Bounds on the addition energy of a 12-site piece of the square lattice in the Hubbard model

The sites, with one orbital each, lie on a square grid:

 1   2       3
 4   5   6   7
     8       9
    10  11  12

The 13 nearest-neighbour bonds are 1–2, 4–5–6–7, 10–11–12, 1–4, 2–5, 3–7, 5–8, 7–9, 8–10 and 9–12. The Hamiltonian is H = −t Σ hᵢⱼ + U Σ nᵢ↑nᵢ↓, where hᵢⱼ = Σσ (c†ᵢσ cⱼσ + h.c.) hops along a bond. Here t = 1 and U = 8, so energies are in units of t.

E(N) is the lowest energy of this finite lattice model with N electrons and any spin. We bound Δ = E(11) + E(9) − 2E(10).

Bounds are rounded outwards (lower ones down, upper ones up). Differences and percentages come from the printed numbers.

The one-electron levels are ±2.4075, ±1.8661, ±1.5630, ±1.0658, ±0.3779 and 0 (twice), so 10 free electrons close a shell below a gap of 0.3779.

energy | N = 9 | N = 10 | N = 11 | second difference
free electrons | −14.1827 | −14.5606 | −14.5606 | 0.3779
least interaction energy | 0 | 0 | 0 | 0
best determinant found (upper bounds) | −6.168 | −5.244 | −4.239 | 0.081
Lanczos vector (upper bounds) | −8.135 | −7.071 | −5.611 | 0.396

The Lanczos vectors have spins 1/2, 0 and 1/2. To prove Δ > 0, lower bounds on E(9) and E(11) must add up to more than 2×(−7.071) = −14.142. For each N we minimize ⟨H⟩ over moments for which ⟨A†B⟩ is a positive semidefinite matrix and ⟨A†(Σnᵢ − N)⟩ = 0, averaging over the symmetry (2↔4), and verify the dual solution in interval arithmetic. For N = 9 and 11 every multiplet has a member with total Sᶻ = ½, so that is fixed too. Rung 0 draws A and B from 1, cᵢσ, nᵢ, nᵢ↑nᵢ↓, cᵢ↑cᵢ↓ and the spins Sᵢ, and each later rung adds a family, all together with adjoints, spin-rotated images and i ↔ j.

rung | added | most moments | seconds | E(9) ≥ | E(10) ≥ | E(11) ≥ | Δ ≥ | Δ ≤
0 | – | 758 | 1.1 | −14.183 | −14.561 | −14.561 | −14.602 | 15.376
1 | nᵢ↓cᵢ↑ on the 12 sites | 1092 | 2.2 | −10.240 | −9.385 | −7.705 | −3.803 | 5.024
2 | Sᶻᵢcⱼ↑ + S⁻ᵢcⱼ↓ on the 13 bonds | 2375 | 12 | −8.982 | −8.097 | −6.750 | −1.590 | 2.448
3 | c†ᵢσ cⱼσ′ and cᵢσ cⱼσ′ on the 13 bonds | 4138 | 51 | −8.965 | −8.066 | −6.695 | −1.518 | 2.386

No rung decides the sign of Δ, which the trial states put at 0.396. The last brackets on the three energies are 0.830, 0.995 and 1.084 wide, which makes that on Δ 3.904 wide, or 986% of the trial states' |Δ|.

Rung 2 gives these bounds when it is told less about the sector.

rung 2 with | E(9) ≥ | E(10) ≥ | E(11) ≥ | Δ ≥ | Δ ≤
no condition on Sᶻ | −9.008 | −8.097 | −6.782 | −1.648 | 2.448
only ⟨Σnᵢ⟩ = N | −9.008 | −8.097 | −6.782 | −1.648 | 2.448

These are some of the last rung's uncertified moments, with the symmetry-averaged trial states' in brackets.

moment | N = 9 | N = 10 | N = 11
⟨n₁⟩ | 0.706 (0.669) | 0.832 (0.940) | 0.940 (0.956)
⟨n₂⟩ | 0.739 (0.634) | 0.843 (0.938) | 0.935 (0.946)
⟨n₃⟩ | 0.858 (0.905) | 0.916 (0.910) | 0.961 (0.941)
⟨n₅⟩ | 0.704 (0.712) | 0.769 (0.734) | 0.860 (0.781)
⟨n₆⟩ | 0.761 (0.781) | 0.835 (0.773) | 0.906 (0.839)
⟨n₇⟩ | 0.719 (0.756) | 0.803 (0.777) | 0.893 (0.868)
⟨n₈⟩ | 0.764 (0.784) | 0.838 (0.808) | 0.912 (0.916)
Σ⟨nᵢ↑nᵢ↓⟩ | 0.202 (0.260) | 0.270 (0.310) | 0.345 (0.362)

Around other electron numbers, rung 2 gives:

N | E(N) ≥ | E(N) ≤ | Δ ≥ | trial Δ | Δ ≤
6 | −9.502 | −9.005 | – | – | –
7 | −9.685 | −9.160 | −0.733 | 0.408 | 1.458
8 | −9.551 | −8.907 | −0.853 | 0.519 | 1.807
9 | −8.982 | −8.135 | −1.378 | 0.292 | 1.986
10 | −8.097 | −7.071 | −1.590 | 0.396 | 2.448
11 | −6.750 | −5.611 | −1.506 | 0.132 | 2.410
12 | −4.631 | −4.019 | 2.538 | 4.816 | 6.040
13 | 1.250 | 2.389 | −1.506 | 0.132 | 2.410
14 | 7.903 | 8.929 | – | – | –